Cutting a C₁₈H₁₂ dianion with four hexagons into fragments: lower bounds in the Hubbard model

The neutral parent is C₁₈H₁₂, with the SMILES [CH2]c1ccc2c([CH2])cc3cccc4ccc1c2c43. Its 18 carbons, numbered in that order, have one π orbital each, and the 21 bonds are 1–2–…–7, 8–9–…–18, 2–16, 5–17, 6–8, 9–18 and 13–18. The Hamiltonian is H = −t Σ hᵢⱼ + U Σ nᵢ↑nᵢ↓, where hᵢⱼ = Σσ (c†ᵢσ cⱼσ + h.c.) hops along a bond. Here t = 1 and U = 4, so energies are in units of t.

We bound E₀, the lowest energy of this finite lattice model with 20 π electrons, using interacting pieces of at most six atoms.

Bounds are rounded outwards (lower ones down, upper ones up). Gaps and percentages come from the printed numbers.

From above, the best determinant found, which breaks spin symmetry with |n↑ − n↓| up to 0.76, gives −3.250 and a matrix-product state of bond dimension 200 gives E₀ ≤ −5.964, with a hopping energy of −20.2. For a lower bound, put xᵢ = nᵢ − 1 and qᵢ = xᵢ²/2. Since Σxᵢ = 2, the on-site terms equal 4Σqᵢ + 4, and any multiple μ(Σxᵢ − 2) can be subtracted. If H is cut into pieces, E₀ is at least the sum of their lowest eigenvalues, each taken over all electron numbers N and spins S (Anderson's bound).

Start with the bonds. Each term is shared equally among those of the 21 pieces that contain it. Here μ = 2.4, which leaves a constant of 8.8. Like pieces share a row.

piece | how many | N, S | energy ≥
−h₁₂ + 4q₁ + (4/3)q₂ − 2.4x₁ − 0.8x₂ | 2 | 3, 1/2 | −1.276
−h₂₃ + (4/3)q₂ + 2q₃ − 0.8x₂ − 1.2x₃ | 8 | 2, 0 | −1.350
−h₂,₁₆ + (4/3)(q₂ + q₁₆) − 0.8(x₂ + x₁₆) | 7 | 2, 0 | −1.442
−h₃₄ + 2(q₃ + q₄) − 1.2(x₃ + x₄) | 4 | 2, 0 | −1.237

So E₀ ≥ 8.8 − 2×1.276 − 8×1.350 − 7×1.442 − 4×1.237 = −19.594. The pieces' ground states disagree: ⟨q₂⟩ is 0.158 in {2, 3} but 0.217 in {1, 2} (the trial state has 0.149). Moving a little of a term to the piece where it contributes the higher energy raises the sum.

The next table tunes the shares, then adds a free-electron piece that spans the whole graph (its minimum is −Σ|one-electron levels|), and then lets overlapping pieces trade terms Sᵢ·Sⱼ, xᵢxⱼ and longer hops that cancel in the sum. Each entry has its own tuned μ. A piece that lies inside a larger one is dropped. A linking piece is a bond that those rings miss, with its neighbours if that makes at most six.

pieces | how many | atoms in each | equal | tuned | free piece | trades | gap/hopping energy | seconds
bonds | 21 | 2 | −19.56 | −19.28 | −12.93 | −12.93 | 34% | 4.3
stars (an atom and its neighbours) | 16 | 3–4 | −10.05 | −8.66 | −8.66 | −8.42 | 12% | 7.1
connected triples | 32 | 3 | −12.38 | −11.57 | −10.57 | −9.94 | 20% | 19
hexagons with linking pieces | 6 | 4–6 | −8.87 | −8.26 | −8.21 | −8.00 | 10% | 21
connected sets of four | 56 | 4 | −11.83 | −8.39 | −8.39 | −8.12 | 11% | 120
bonds with all their neighbours | 19 | 4–6 | −9.75 | −7.89 | −7.89 | −7.48 | 7.5% | 79

For the bonds with all their neighbours, the three steps remove 49%, 0% and 11% of the equal shares' gap.

Here is a whole certificate on the hexagons with linking pieces, with the shares from the column “tuned” rounded. Here μ = 1.3, which leaves a constant of 6.6. A piece's slack is its mean in the trial state less its bound.

piece | copies | N, S | energy ≥ | slack
−h₁₂ − 0.5h₂₃ − 0.6h₂,₁₆ + 4q₁ + 3.1q₂ + 0.4q₃ + 0.3q₁₆ − 1.3x₁ − 0.9x₂ − 0.1(x₃ + x₁₆) | 1 | 5, 1/2 | −1.461 | 0.149
−0.5h₂₃ − 0.4h₂,₁₆ − (h₃₄ + h₄₅) − 0.6h₅,₁₇ − 0.3h₁₆,₁₇ + 0.9q₂ + 3.6q₃ + 4q₄ + 2.5q₅ + 1.1q₁₆ + 1.2q₁₇ − 0.4(x₂ + x₁₆) − 1.2x₃ − 1.3x₄ − 0.8x₅ − 0.5x₁₇ | 1 | 7, 1/2 | −2.686 | 0.429
−0.7h₅₆ − h₆₇ − 0.5h₆₈ + 0.4q₅ + 3.2q₆ + 4q₇ + 0.2q₈ − 0.1(x₅ + x₈) − 0.9x₆ − 1.3x₇ | 1 | 5, 1/2 | −1.570 | 0.180
−0.3h₅₆ − 0.4(h₅,₁₇ + h₁₇,₁₈) − 0.5(h₆₈ + h₉,₁₈) − h₈₉ + 1.1(q₅ + q₁₇) + 0.8q₆ + 3.8q₈ + 2q₉ + 1.3q₁₈ − 0.4(x₅ + x₆ + x₁₈) − 1.2x₈ − 0.7x₉ − 0.3x₁₇ | 1 | 7, 1/2 | −2.341 | 0.581
−(h₉,₁₀ + h₁₀,₁₁ + h₁₁,₁₂ + h₁₂,₁₃) − 0.5h₉,₁₈ − 0.4h₁₃,₁₈ + 2(q₉ + q₁₃) + 4(q₁₀ + q₁₁ + q₁₂) + q₁₈ − 0.6x₉ − 1.3(x₁₀ + x₁₁ + x₁₂) − 0.5x₁₃ − 0.3x₁₈ | 1 | 6, 0 | −3.456 | 0.521
−(h₁₃,₁₄ + h₁₄,₁₅ + h₁₅,₁₆) − 0.6(h₁₃,₁₈ + h₁₇,₁₈) − 0.7h₁₆,₁₇ + 2q₁₃ + 4(q₁₄ + q₁₅) + 2.6q₁₆ + 1.7(q₁₇ + q₁₈) − 0.8(x₁₃ + x₁₆) − 1.3(x₁₄ + x₁₅) − 0.5x₁₇ − 0.6x₁₈ | 1 | 6, 0 | −3.517 | 0.608

So E₀ ≥ 6.6 − 1.461 − 2.686 − 1.570 − 2.341 − 3.456 − 3.517 = −8.431. The slacks add up to 2.468, which is this certificate's gap up to rounding, and 25% of that lies in the piece on {13, 14, 15, 16, 17, 18}. The best entry in the table of all the cuts gives −7.48 ≤ E₀ ≤ −5.964.